Making a bootstrap see the offset charge of a loop of four Josephson junctions

Superconducting islands 1, 2 and 3 and the ground, 0, are joined by the junctions 1–0, 1–3 (two pairs at a time), 2–0 and 2–3. A junction of the default area, 1, has capacitance C and Josephson energy 0.5, in units of e²/2C. A further capacitance 0.5C joins 1–0. H = 4(n − g)ᵀc⁻¹(n − g) + V, where c is the capacitance matrix in units of C, nⱼ = −i ∂/∂φⱼ counts Cooper pairs, with no cut-off, the offset charges are g = (0.5, 0.25, 0), and
  V = −0.5 cos φ₁ − 0.5 cos φ₂ − 0.5 cos(φ₂ − φ₃) − 0.5 cos(2φ₁ − 2φ₃).
Bound the ground energy E₀.

Bounds, including those on the charging energy, ε and the shift, are rounded outwards (lower ones down, upper ones up). Gaps and percentages come from the printed numbers.

Here c = [2.5, 0, −1; 0, 2, −1; −1, −1, 2], so the charging energy at g = 0 is (24n₁² + 16n₁n₂ + 32n₁n₃ + 32n₂² + 40n₂n₃ + 40n₃²)/11. With the offsets it is (24n₁² + 16n₁n₂ + 32n₁n₃ + 32n₂² + 40n₂n₃ + 40n₃² − 28n₁ − 24n₂ − 26n₃ + 10)/11. With uⱼ = exp(iφⱼ), n − g has the same commutators as n, so squares alone can't prove more than the ground energy at g = 0. But charges are integers, which makes each of these products P nonnegative:
  n₁(n₁ − 1), n₂(n₂ − 1), n₃(n₃ − 1), (n₁ + n₂)(n₁ + n₂ − 1), (n₁ + n₃)(n₁ + n₃ − 1), (n₂ + n₃)(n₂ + n₃ − 1), (n₁ − n₃)(n₁ − n₃ − 1), (n₁ − n₂)(n₁ − n₂ − 1), (n₂ − n₃)(n₂ − n₃ − 1), (n₁ + n₂ + n₃)(n₁ + n₂ + n₃ − 1)

Subtracting
  0.7n₁(n₁ − 1) + 0.3n₂(n₂ − 1) + 0.6(n₁ + n₃)(n₁ + n₃ − 1) + 0.4(n₂ + n₃)(n₂ + n₃ − 1)
leaves the charging energy (97n₁² + 160n₁n₂ + 188n₁n₃ + 243n₂² + 312n₂n₃ + 290n₃² − 137n₁ − 163n₂ − 150n₃ + 100)/110, which is at least 0.4368 for all real n. Its offset can only raise the energy, so E₀ ≥ 0.4368 + min ε, where ε is the local energy of any exp F under (97n₁² + 160n₁n₂ + 188n₁n₃ + 243n₂² + 312n₂n₃ + 290n₃²)/110 + V. Take
  F = 0.37 cos φ₁ + 0.17 cos φ₂ + 0.21 cos(φ₂ − φ₃) + 0.07 cos(2φ₁ − 2φ₃)
  ∂₁F = −0.37 sin φ₁ − 0.14 sin(2φ₁ − 2φ₃)
  ∂₂F = −0.17 sin φ₂ − 0.21 sin(φ₂ − φ₃)
  ∂₃F = 0.21 sin(φ₂ − φ₃) + 0.14 sin(2φ₁ − 2φ₃)
  ε = (−339485 − 382200 cos φ₁ − 273800 cos φ₂ − 62118 cos φ₃ + 132793 cos 2φ₁ + 100640 cos(φ₁ + φ₂) − 100640 cos(φ₁ − φ₂) + 70227 cos 2φ₂ − 171800 cos(φ₂ − φ₃) − 21756 cos(φ₁ + φ₂ − φ₃) − 3108 cos(φ₁ − 2φ₃) + 21756 cos(φ₁ − φ₂ + φ₃) + 62118 cos(2φ₂ − φ₃) + 14400 cos(2φ₁ − 2φ₃) − 70560 cos(2φ₁ − φ₂ − φ₃) + 97461 cos(2φ₂ − 2φ₃) + 3108 cos(3φ₁ − 2φ₃) − 36176 cos(2φ₁ + φ₂ − 2φ₃) + 36176 cos(2φ₁ − φ₂ − 2φ₃) + 70560 cos(2φ₁ + φ₂ − 3φ₃) + 39004 cos(4φ₁ − 4φ₃))/2200000
A sum of squares proves ε ≥ −0.56, so E₀ ≥ −0.1232. On the charge states (0, 0, 0), (0, 1, 0), (1, −1, 0), (1, 0, 0), (1, 1, −1), (1, 1, 0),
  H = [10/11, −0.25, 0, −0.25, 0, 0; −0.25, 18/11, 0, 0, 0, −0.25; 0, 0, 46/11, −0.25, 0, 0; −0.25, 0, −0.25, 6/11, −0.25, −0.25; 0, 0, 0, −0.25, 24/11, 0; 0, −0.25, 0, −0.25, 0, 30/11],
and the vector (0.49, 0.12, 0.07, 1, 0.14, 0.12) gives E₀ ≤ 0.343.

Level L imposes ⟨O†O⟩ ≥ 0 on products of up to L of V's exponentials, or up to L − 1 and one charge, and ⟨O†PO⟩ ≥ 0 on products of up to L − 1. The duals are checked exactly. The gap is the distance to the best upper bound, relative to the shift E₀(g) − E₀(0) ≈ 0.442.

L | free moments | lower bound without P | with P | gap | seconds
1 | 41 | −0.34 | −0.06 | 0.79 | 0.06
2 | 468 | −0.1542 | 0.2821 | 0.018 | 16

A trial state with all |nⱼ| ≤ 9 gives E₀ ≤ 0.2901. At g = 0, the last bound without P and a similar trial state put E₀(0) in [−0.1542, −0.1522], so the shift lies in [0.4343, 0.4443]. At level 2 the heaviest term with P is about 0.59 O†PO, with P = (n₁ + n₃)(n₁ + n₃ − 1) and O ≈ 1 − 0.1u₁ − 0.1u₁⁻¹ − 0.1u₂u₃⁻¹ − 0.1u₂⁻¹u₃, rounded to tenths and without any smaller terms.

kept at level 2 (selected cases) | lower bound | part of the full gain
no P | −0.1542 | 0%
only ⟨P⟩ ≥ 0 | 0.1841 | 77.5%
only single islands' P | 0.2387 | 90.1%
only P = n₁(n₁ − 1) | 0.1155 | 61.8%
only P = n₂(n₂ − 1) | −0.0418 | 25.8%
only P = n₃(n₃ − 1) | −0.1542 | 0%
only P = (n₁ + n₂)(n₁ + n₂ − 1) | −0.1054 | 11.2%
only P = (n₁ + n₃)(n₁ + n₃ − 1) | 0.0919 | 56.4%
only P = (n₂ + n₃)(n₂ + n₃ − 1) | −0.0362 | 27.0%
only P = (n₁ + n₂ + n₃)(n₁ + n₂ + n₃ − 1) | −0.0677 | 19.8%
everything | 0.2821 | 100%

The last optimum without P has ⟨n⟩ = g, and its least ⟨P⟩ is ⟨n₁(n₁ − 1)⟩ = −0.22, which no integer charge allows.

As the first offset varies, with the products P shifted to follow it:

g₁ | E₀, from level 2 and a trial state
0 | [0.0093, 0.0131]
0.2 | [0.1381, 0.1442]
0.4 | [0.3162, 0.3252]
0.6 | [0.1811, 0.1876]
0.8 | [0.0251, 0.0292]